From DQG towards DQG+T1+T2, one inequality at a time: the trans-hexatriene radical anion (C₆H₈⁻), (7e, 6o)

The model geometry is planar C2h, with these bond lengths in Å: C1–C2, C5–C6 1.37; C2–C3, C4–C5 1.40; C3–C4 1.40; C1–H1, C6–H7 1.08; C1–H2, C6–H8 1.08; C2–H3, C5–H6 1.09; C3–H4, C4–H5 1.09. Angles: C4–C3–C2 125°, C1–C2–C3 127°, H4–C3–C2 117°, H3–C2–C3 116°, H1–C1–C2 122°, H2–C1–C2 122°. Dihedrals: C4–C3–C2–C1 180°, C5–C4–C3–C2 180°, H1–C1–C2–C3 0°. H is the Coulomb Hamiltonian of 7 electrons in the 6 natural orbitals of a ²Bg CASSCF/6-31G solution, with 19 inner orbitals (10 ag, 9 bu) kept full. This finite model is defined by its integrals in double precision, and its lower bounds say nothing about the continuum.

Orbitals (C2h labels; main atomic weights):
1 (au): π(C–C); C3/C4 2p 80%, C2/C5 2p 20%
2 (bg): π(C–C); C2/C5 2p 54%, C1/C6 2p 35%
3 (au): π(C1–C2, C5–C6); C1/C6 2p 65%, C2/C5 2p 25%
4 (bg): mixed π; C1/C6 2p 51%, C3/C4 2p 37%
5 (au): π*(C–C); C2/C5 2p 54%, C1/C6 2p 34%
6 (bg): π*(C–C); C3/C4 2p 50%, C2/C5 2p 36%

The determinant Φ with occupations |222100⟩ and unpaired spins up lies at −231.6584 hartree. E is H's lowest doublet eigenvalue, in millihartree (mEh) from there, and −E will be called the correlation energy. Starting from the DQG lower bound, how much does each short violated inequality of type T1 or T2 buy?

Energy bounds are rounded outwards (lower ones down, upper ones up). The gaps and percentages that follow come from the printed numbers.

⟨H⟩ is linear in the one- and two-electron density matrices (the moments), so its minimum under conditions that every state obeys is a lower bound, here certified in interval arithmetic. The minimizing moments are called the optimum. With annihilators a, occupations n = a†a and their total N, ⟨B†B⟩ ≥ 0 for any linear combination B of monomials aa (D), a†a† (Q) or a†a (G). For aaa (T1) or a†aa (T2), the three-electron terms cancel in ⟨B†B + BB†⟩ ≥ 0. With S_z = S = 1/2, the sum rules are ⟨X(N↑ − 4)⟩ = ⟨X(N↓ − 3)⟩ = ⟨XS₊⟩ = 0 for X = 1 or a†a.

Full CI (105 ²Bg functions) gives a state Ψ with the leading weights |222100⟩ 0.910, |221110⟩ 0.024, |220120⟩ 0.010, |212101⟩ 0.0089, |211210⟩ 0.0086, |211111⟩ 0.0085 and occupations 1.979, 1.953, 1.925, 1.012, 0.084, 0.048. Ψ proves E ≤ −59.9566 and is numerically exact, so a lower bound's gap to that is its own slack. DQG gives E ≥ −67.52, a gap of 13% of the correlation energy, and DQG+T1+T2 gives E ≥ −60.0250 (0.11%, in 4.5 s). Each step below finds a few monomials that expose a violation in the last optimum, imposes the condition on all their combinations (a small block of its matrix), and minimizes again. Progress is given as a share of the way from DQG to DQG+T1+T2. Moments are uncertified, and those of the DQG optimum include the occupations 1.964, 1.947, 1.912, 1.017, 0.105, 0.055.

Step 1. The optimum violates T2 on orbitals 1 [π(C–C)], 3 [π(C1–C2, C5–C6)] and 5 [π*(C–C)]. Take B₁ = a†₁↓a₅↑a₃↑ and B₂ = a†₁↓a₅↑a₁↑ (braces are anticommutators).
rounded mean of | Ψ | DQG
{B₁†, B₁} = (1−n₁↓)n₃↑n₅↑ + n₁↓(1−n₃↑)(1−n₅↑) = n₁↓ − n₁↓n₃↑ − n₁↓n₅↑ + n₃↑n₅↑ | 0.008 | 0.004
{B₂†, B₂} = n₁↑(1−n₁↓)n₅↑ + (1−n₁↑)n₁↓(1−n₅↑) | 0.002 | 0.000
{B₁†, B₂} = [(1−n₁↓)n₅↑ − n₁↓(1−n₅↑)]a†₃↑a₁↑ = −(n₁↓ − n₅↑)a†₃↑a₁↑ | −0.002 | −0.006
In the last column B₂ has a mean square of about zero, which by Cauchy–Schwarz leaves no room for such a cross term. For B = B₁ + B₂, ⟨B†B + BB†⟩ = 0.004 + 0.000 − 2×0.006 = −0.008, against 0.006 in Ψ. Then E ≥ −67.47, up by 0.05, and 0.7% of the way.

Step 2. The optimum violates T1 on orbitals 3 [π(C1–C2, C5–C6)], 4 [mixed π] and 5 [π*(C–C)]. Take B₁ = a₅↓a₅↑a₄↓ and B₂ = a₅↓a₄↑a₃↓.
rounded mean of | Ψ | after step 1
{B₁†, B₁} = n₄↓n₅↑n₅↓ + (1−n₄↓)(1−n₅↑)(1−n₅↓) = 1 − n₄↓ − n₅↑ − n₅↓ + n₄↓n₅↑ + n₄↓n₅↓ + n₅↑n₅↓ | 0.921 | 0.910
{B₂†, B₂} = n₃↓n₄↑n₅↓ + (1−n₃↓)(1−n₄↑)(1−n₅↓) | 0.027 | 0.016
{B₁†, B₂} = [n₅↓ + (1−n₅↓)]a†₄↓a†₅↑a₄↑a₃↓ = a†₄↓a†₅↑a₄↑a₃↓ | 0.123 | 0.132
In the last column the cross term's size exceeds the Cauchy–Schwarz limit √(0.910×0.016) = 0.121. For B = B₁ − 6B₂, ⟨B†B + BB†⟩ = 0.910 + 36×0.016 − 12×0.132 = −0.098, against 0.417 in Ψ. Then E ≥ −67.45, up by 0.02, and 0.9% of the way.

Step 3. The optimum violates T1 on orbitals 1, 2 [π(C–C)], 3 [π(C1–C2, C5–C6)], 4 [mixed π] and 5, 6 [π*(C–C)]. Take B₁ = a₆↓a₄↓a₂↓, B₂ = a₅↓a₄↓a₃↓ and B₃ = a₅↓a₄↓a₁↓.
rounded mean of | Ψ | after step 2
{B₁†, B₁} = n₂↓n₄↓n₆↓ + (1−n₂↓)(1−n₄↓)(1−n₆↓) = 1 − n₂↓ − n₄↓ − n₆↓ + n₂↓n₄↓ + n₂↓n₆↓ + n₄↓n₆↓ | 0.0086 | 0.0067
{B₂†, B₂} = n₃↓n₄↓n₅↓ + (1−n₃↓)(1−n₄↓)(1−n₅↓) | 0.0053 | 0.0065
{B₃†, B₃} = n₁↓n₄↓n₅↓ + (1−n₁↓)(1−n₄↓)(1−n₅↓) | 0.0055 | 0.0037
{B₁†, B₂} = [n₄↓ + (1−n₄↓)]a†₂↓a†₆↓a₅↓a₃↓ = a†₂↓a†₆↓a₅↓a₃↓ | 0.0060 | 0.0070
{B₁†, B₃} = [n₄↓ + (1−n₄↓)]a†₂↓a†₆↓a₅↓a₁↓ = a†₂↓a†₆↓a₅↓a₁↓ | −0.0023 | −0.0055
{B₂†, B₃} = [n₄↓n₅↓ − (1−n₄↓)(1−n₅↓)]a†₃↓a₁↓ = −(1 − n₄↓ − n₅↓)a†₃↓a₁↓ | −0.0003 | 0.0024
For B = B₁ − B₂ + B₃, the last column gives ⟨B†B + BB†⟩ = 0.0067 + 0.0065 + 0.0037 − 2×0.0070 − 2×0.0055 − 2×0.0024 = −0.0129, against 0.0034 in Ψ. Then E ≥ −67.38, up by 0.07, and 1.9% of the way.

Step 4. The optimum violates T1 on orbitals 2 [π(C–C)], 3 [π(C1–C2, C5–C6)], 4 [mixed π] and 5 [π*(C–C)]. Take B₁ = a₅↓a₅↑a₄↓, B₂ = a₄↓a₂↓a₂↑ and B₃ = a₅↓a₄↑a₃↓, with {B₂†, B₃} = 0.
rounded mean of | Ψ | after step 3
{B₁†, B₁} = n₄↓n₅↑n₅↓ + (1−n₄↓)(1−n₅↑)(1−n₅↓) = 1 − n₄↓ − n₅↑ − n₅↓ + n₄↓n₅↑ + n₄↓n₅↓ + n₅↑n₅↓ | 0.9212 | 0.9109
{B₂†, B₂} = n₂↑n₂↓n₄↓ + (1−n₂↑)(1−n₂↓)(1−n₄↓) | 0.0294 | 0.0355
{B₃†, B₃} = n₃↓n₄↑n₅↓ + (1−n₃↓)(1−n₄↑)(1−n₅↓) | 0.0266 | 0.0190
{B₁†, B₂} = [n₄↓ + (1−n₄↓)]a†₅↑a†₅↓a₂↓a₂↑ = a†₅↑a†₅↓a₂↓a₂↑ | −0.0708 | −0.0831
{B₁†, B₃} = [n₅↓ + (1−n₅↓)]a†₄↓a†₅↑a₄↑a₃↓ = a†₄↓a†₅↑a₄↑a₃↓ | 0.1227 | 0.1314
For B = B₁ + 2B₂ − 5B₃, the last column gives ⟨B†B + BB†⟩ = 0.9109 + 4×0.0355 + 25×0.0190 − 4×0.0831 − 10×0.1314 = −0.1185, against 0.1936 in Ψ. Then E ≥ −67.32, up by 0.06, and 2.7% of the way.

Step 5. The optimum violates T2 on orbitals 1, 2 [π(C–C)] and 4 [mixed π]. Take B₁ = a†₄↑a₄↓a₁↓, B₂ = a†₁↑a₄↓a₂↓ and B₃ = a†₂↑a₄↓a₁↓.
rounded mean of | Ψ | after step 4
{B₁†, B₁} = n₁↓(1−n₄↑)n₄↓ + (1−n₁↓)n₄↑(1−n₄↓) = n₄↑ − n₁↓n₄↑ + n₁↓n₄↓ − n₄↑n₄↓ | 0.0279 | 0.0232
{B₂†, B₂} = (1−n₁↑)n₂↓n₄↓ + n₁↑(1−n₂↓)(1−n₄↓) | 0.0162 | 0.0116
{B₃†, B₃} = n₁↓(1−n₂↑)n₄↓ + (1−n₁↓)n₂↑(1−n₄↓) | 0.0090 | 0.0026
{B₁†, B₂} = [n₄↓ + (1−n₄↓)]a†₁↑a†₁↓a₄↑a₂↓ = a†₁↑a†₁↓a₄↑a₂↓ | −0.0042 | −0.0054
{B₁†, B₃} = −[n₁↓n₄↓ − (1−n₁↓)(1−n₄↓)]a†₂↑a₄↑ = (1 − n₁↓ − n₄↓)a†₂↑a₄↑ | −0.0095 | −0.0089
{B₂†, B₃} = −[n₄↓ + (1−n₄↓)]a†₂↑a†₂↓a₁↓a₁↑ = −a†₂↑a†₂↓a₁↓a₁↑ | −0.0034 | −0.0049
For B = B₁ + B₂ + 2B₃, the last column gives ⟨B†B + BB†⟩ = 0.0232 + 0.0116 + 4×0.0026 − 2×0.0054 − 4×0.0089 − 4×0.0049 = −0.0208, against 0.0201 in Ψ. Then E ≥ −67.26, up by 0.06, and 3.5% of the way.

Step 6. The optimum violates T1 on orbitals 1, 2 [π(C–C)], 4 [mixed π] and 5, 6 [π*(C–C)]. Take B₁ = a₆↓a₄↓a₂↓, B₂ = a₅↓a₄↓a₁↓ and B₃ = a₆↓a₅↓a₁↓.
rounded mean of | Ψ | after step 5
{B₁†, B₁} = n₂↓n₄↓n₆↓ + (1−n₂↓)(1−n₄↓)(1−n₆↓) = 1 − n₂↓ − n₄↓ − n₆↓ + n₂↓n₄↓ + n₂↓n₆↓ + n₄↓n₆↓ | 0.0086 | 0.0076
{B₂†, B₂} = n₁↓n₄↓n₅↓ + (1−n₁↓)(1−n₄↓)(1−n₅↓) | 0.0055 | 0.0047
{B₃†, B₃} = n₁↓n₅↓n₆↓ + (1−n₁↓)(1−n₅↓)(1−n₆↓) | 0.0040 | 0.0030
{B₁†, B₂} = [n₄↓ + (1−n₄↓)]a†₂↓a†₆↓a₅↓a₁↓ = a†₂↓a†₆↓a₅↓a₁↓ | −0.0023 | −0.0039
{B₁†, B₃} = [n₆↓ + (1−n₆↓)]a†₂↓a†₄↓a₅↓a₁↓ = a†₂↓a†₄↓a₅↓a₁↓ | 0.0015 | 0.0036
{B₂†, B₃} = −[n₁↓n₅↓ − (1−n₁↓)(1−n₅↓)]a†₄↓a₆↓ = (1 − n₁↓ − n₅↓)a†₄↓a₆↓ | 0.0028 | 0.0044
For B = B₁ + B₂ − B₃, the last column gives ⟨B†B + BB†⟩ = 0.0076 + 0.0047 + 0.0030 − 2×0.0039 − 2×0.0036 − 2×0.0044 = −0.0085, against 0.0049 in Ψ. Then E ≥ −67.22, up by 0.04, and 4.0% of the way.

Step 7. The optimum violates T1 on orbitals 2 [π(C–C)], 3 [π(C1–C2, C5–C6)], 4 [mixed π] and 5 [π*(C–C)]. Take B₁ = a₄↑a₂↓a₂↑, B₂ = a₅↑a₄↓a₃↑ and B₃ = a₅↓a₅↑a₄↑, with {B₁†, B₂} = 0.
rounded mean of | Ψ | after step 6
{B₁†, B₁} = n₂↑n₂↓n₄↑ + (1−n₂↑)(1−n₂↓)(1−n₄↑) = 1 − n₂↑ − n₂↓ − n₄↑ + n₂↑n₂↓ + n₂↑n₄↑ + n₂↓n₄↑ | 0.9405 | 0.9360
{B₂†, B₂} = n₃↑n₄↓n₅↑ + (1−n₃↑)(1−n₄↓)(1−n₅↑) | 0.0230 | 0.0202
{B₃†, B₃} = n₄↑n₅↑n₅↓ + (1−n₄↑)(1−n₅↑)(1−n₅↓) | 0.0228 | 0.0148
{B₁†, B₃} = [n₄↑ + (1−n₄↑)]a†₂↑a†₂↓a₅↓a₅↑ = a†₂↑a†₂↓a₅↓a₅↑ | −0.0708 | −0.0814
{B₂†, B₃} = −[n₅↑ + (1−n₅↑)]a†₃↑a†₄↓a₅↓a₄↑ = −a†₃↑a†₄↓a₅↓a₄↑ | −0.0166 | −0.0156
For B = B₁ + 5B₂ + 8B₃, the last column gives ⟨B†B + BB†⟩ = 0.9360 + 25×0.0202 + 64×0.0148 − 16×0.0814 − 80×0.0156 = −0.1622, against 0.5139 in Ψ. Then E ≥ −67.19, up by 0.03, and 4.4% of the way.

Step 8. The optimum violates T2 on orbitals 2 [π(C–C)], 4 [mixed π] and 6 [π*(C–C)]. Take B₁ = a†₄↑a₆↓a₂↓, B₂ = a†₆↑a₆↓a₄↓ and B₃ = a†₂↑a₄↓a₂↓.
rounded mean of | Ψ | after step 7
{B₁†, B₁} = n₂↓(1−n₄↑)n₆↓ + (1−n₂↓)n₄↑(1−n₆↓) = n₄↑ − n₂↓n₄↑ + n₂↓n₆↓ − n₄↑n₆↓ | 0.0167 | 0.0184
{B₂†, B₂} = n₄↓(1−n₆↑)n₆↓ + (1−n₄↓)n₆↑(1−n₆↓) | 0.0108 | 0.0030
{B₃†, B₃} = (1−n₂↑)n₂↓n₄↓ + n₂↑(1−n₂↓)(1−n₄↓) | 0.0101 | 0.0020
{B₁†, B₂} = [n₆↓ + (1−n₆↓)]a†₂↓a†₆↑a₄↓a₄↑ = a†₂↓a†₆↑a₄↓a₄↑ | −0.0036 | −0.0078
{B₁†, B₃} = −[n₂↓ + (1−n₂↓)]a†₂↑a†₆↓a₄↓a₄↑ = −a†₂↑a†₆↓a₄↓a₄↑ | 0.0001 | −0.0021
{B₂†, B₃} = −[n₄↓ + (1−n₄↓)]a†₂↑a†₆↓a₆↑a₂↓ = −a†₂↑a†₆↓a₆↑a₂↓ | −0.0019 | −0.0027
For B = B₁ + 2B₂ + 2B₃, the last column gives ⟨B†B + BB†⟩ = 0.0184 + 4×0.0030 + 4×0.0020 − 4×0.0078 − 4×0.0021 − 8×0.0027 = −0.0228, against 0.0711 in Ψ. Then E ≥ −67.17, up by 0.02, and 4.7% of the way.

Some later steps, taken in the same way:
step | type | the block's lowest eigenvalue | E ≥ | of the way | gap over −E
10 | T1 | −0.0014 | −67.16 | 4.8% | 12%
15 | T1 | −0.0025 | −67.10 | 5.6% | 12%
20 | T1 | −0.0017 | −67.03 | 6.5% | 12%
30 | T1 | −0.00079 | −66.90 | 8.3% | 12%
40 | T2 | −0.00057 | −66.82 | 9.3% | 11%

At step 10, withdrawing the block of step 1, 2, 3, 4, 5, 6, 7 or 8 would cost 0.03, under 0.01, 0.04, 0.02, 0.08, 0.04, 0.02 or 0.01 mEh. After step 40, the whole matrices still have an eigenvalue of −0.0097 in T1 and −0.015 in T2.